Lehmann's and Ritz's bounds from two functions for a linear rotor in an axial field

(a) A linear rotor has H = L² + V with V = −4 cos θ + (1/4) cos²θ, in units of its rotational constant. E₀ < E₁ < … are its levels with L_z = 1. Enclose E₀ and E₁ with 2 × 2 matrices.
(b) As in (a), with V = −4 cos θ + (1/2) cos²θ.
(c) As in (a), with V = −4 cos θ + cos²θ.

Bounds, including those on roots, are rounded outwards (lower ones down, upper ones up). Percentage gaps come from the rounded numbers as printed.

(a) Writing ψ = f(θ) sin θ e^(iϕ) turns H into −∇² + V on f, where ∇²f = f″ + 3f′ cot θ, with weight sin³θ, and V gains the constant 2. With c = cos θ ∈ [−1, 1] and the constant 2 included, V = c²/4 − 4c + 2.

Without V, level n is n(n + 3). Since
  V + 7/4 = c²/4 − 4c + 15/4 = (1 − c)(15/4 − c/4) ≥ 0
min–max gives E₂ ≥ 10 − 7/4 = 33/4.

Put K = H − 33/4, and take χ₁ = 1 and χ₂ = c. Then Kχ₁ = c²/4 − 4c − 25/4 and Kχ₂ = c³/4 − 4c² − 9c/4. Averaging over the normalized measure, ⟨cⁿ⁺²⟩/⟨cⁿ⟩ = (n + 1)/(n + 5) and odd moments vanish, so ⟨c²⟩ = 1/5, ⟨c⁴⟩ = 3/35 and ⟨c⁶⟩ = 1/21. Then
  A₁₁ = (χ₁, Kχ₁) = ⟨c²/4 − 4c − 25/4⟩ = 1/20 − 25/4 = −31/5
  A₁₂ = (χ₁, Kχ₂) = ⟨c³/4 − 4c² − 9c/4⟩ = −4/5
  A₂₂ = (χ₂, Kχ₂) = ⟨c⁴/4 − 4c³ − 9c²/4⟩ = 3/140 − 9/20 = −3/7
  B₁₁ = (Kχ₁, Kχ₁) = ⟨c⁴/16 − 2c³ + 103c²/8 + 50c + 625/16⟩ = 3/560 + 103/40 + 625/16 = 583/14
  B₁₂ = (Kχ₁, Kχ₂) = ⟨c⁵/16 − 2c⁴ + 111c³/8 + 34c² + 225c/16⟩ = −6/35 + 34/5 = 232/35
  B₂₂ = (Kχ₂, Kχ₂) = ⟨c⁶/16 − 2c⁵ + 119c⁴/8 + 18c³ + 81c²/16⟩ = 1/336 + 51/40 + 81/80 = 481/210
and the overlaps are S = [[1, 0], [0, 1/5]]. A is negative definite, with determinant 353/175.

Write E = 33/4 − s. Ritz's det(A + sS) = 0 is 35s² − 292s + 353 = 0, with roots of at least 6.876 and 1.466. Lehmann's det(B + sA) = 0 is 29652s² − 315200s + 756227 = 0, with roots of at most 6.972 and 3.658. The latter is Ritz's method for 1/K on the vectors Kχ, and gives lower bounds on E₀ and E₁, since K has no third negative level.

So 1.278 ≤ E₀ ≤ 1.374 and 4.592 ≤ E₁ ≤ 6.784, gaps of 2.0% and 45% of the numerical spacing. The uncertified numerical values are 1.3349 and 6.2151.

(b) With c = cos θ ∈ [−1, 1] and the constant 2 included, V = c²/2 − 4c + 2.

Without V, level n is n(n + 3). Since
  V + 3/2 = c²/2 − 4c + 7/2 = (1 − c)(7/2 − c/2) ≥ 0
min–max gives E₂ ≥ 10 − 3/2 = 17/2.

Put K = H − 17/2, and take χ₁ = 1 and χ₂ = c. Then Kχ₁ = c²/2 − 4c − 13/2 and Kχ₂ = c³/2 − 4c² − 5c/2. Averaging over the normalized measure, ⟨cⁿ⁺²⟩/⟨cⁿ⟩ = (n + 1)/(n + 5) and odd moments vanish, so ⟨c²⟩ = 1/5, ⟨c⁴⟩ = 3/35 and ⟨c⁶⟩ = 1/21. Then
  A₁₁ = (χ₁, Kχ₁) = ⟨c²/2 − 4c − 13/2⟩ = 1/10 − 13/2 = −32/5
  A₁₂ = (χ₁, Kχ₂) = ⟨c³/2 − 4c² − 5c/2⟩ = −4/5
  A₂₂ = (χ₂, Kχ₂) = ⟨c⁴/2 − 4c³ − 5c²/2⟩ = 3/70 − 1/2 = −16/35
  B₁₁ = (Kχ₁, Kχ₁) = ⟨c⁴/4 − 4c³ + 19c²/2 + 52c + 169/4⟩ = 3/140 + 19/10 + 169/4 = 1546/35
  B₁₂ = (Kχ₁, Kχ₂) = ⟨c⁵/4 − 4c⁴ + 23c³/2 + 36c² + 65c/4⟩ = −12/35 + 36/5 = 48/7
  B₂₂ = (Kχ₂, Kχ₂) = ⟨c⁶/4 − 4c⁵ + 27c⁴/2 + 20c³ + 25c²/4⟩ = 1/84 + 81/70 + 5/4 = 254/105
and the overlaps are S = [[1, 0], [0, 1/5]]. A is negative definite, with determinant 16/7.

Write E = 17/2 − s. Ritz's det(A + sS) = 0 is 35s² − 304s + 400 = 0, with roots of at least 7.068 and 1.616. Lehmann's det(B + sA) = 0 is 2100s² − 22696s + 54971 = 0, with roots of at most 7.143 and 3.665.

So 1.357 ≤ E₀ ≤ 1.432 and 4.835 ≤ E₁ ≤ 6.884, gaps of 1.5% and 42% of the numerical spacing. The uncertified numerical values are 1.3990 and 6.3073.

(c) With c = cos θ ∈ [−1, 1] and the constant 2 included, V = c² − 4c + 2.

Without V, level n is n(n + 3). Since
  V + 1 = c² − 4c + 3 = (1 − c)(3 − c) ≥ 0
min–max gives E₂ ≥ 10 − 1 = 9.

Put K = H − 9, and take χ₁ = 1 and χ₂ = c. Then Kχ₁ = c² − 4c − 7 and Kχ₂ = c³ − 4c² − 3c. Averaging over the normalized measure, ⟨cⁿ⁺²⟩/⟨cⁿ⟩ = (n + 1)/(n + 5) and odd moments vanish, so ⟨c²⟩ = 1/5, ⟨c⁴⟩ = 3/35 and ⟨c⁶⟩ = 1/21. Then
  A₁₁ = (χ₁, Kχ₁) = ⟨c² − 4c − 7⟩ = 1/5 − 7 = −34/5
  A₁₂ = (χ₁, Kχ₂) = ⟨c³ − 4c² − 3c⟩ = −4/5
  A₂₂ = (χ₂, Kχ₂) = ⟨c⁴ − 4c³ − 3c²⟩ = 3/35 − 3/5 = −18/35
  B₁₁ = (Kχ₁, Kχ₁) = ⟨c⁴ − 8c³ + 2c² + 56c + 49⟩ = 3/35 + 2/5 + 49 = 1732/35
  B₁₂ = (Kχ₁, Kχ₂) = ⟨c⁵ − 8c⁴ + 6c³ + 40c² + 21c⟩ = −24/35 + 8 = 256/35
  B₂₂ = (Kχ₂, Kχ₂) = ⟨c⁶ − 8c⁵ + 10c⁴ + 24c³ + 9c²⟩ = 1/21 + 6/7 + 9/5 = 284/105
and the overlaps are S = [[1, 0], [0, 1/5]]. A is negative definite, with determinant 20/7.

Write E = 9 − s. Ritz's det(A + sS) = 0 is 35s² − 328s + 500 = 0, with roots of at least 7.455 and 1.916. Lehmann's det(B + sA) = 0 is 2625s² − 29528s + 73820 = 0, with roots of at most 7.499 and 3.751.

So 1.501 ≤ E₀ ≤ 1.545 and 5.249 ≤ E₁ ≤ 7.084, gaps of 0.89% and 37% of the numerical spacing. The uncertified numerical values are 1.5245 and 6.4917.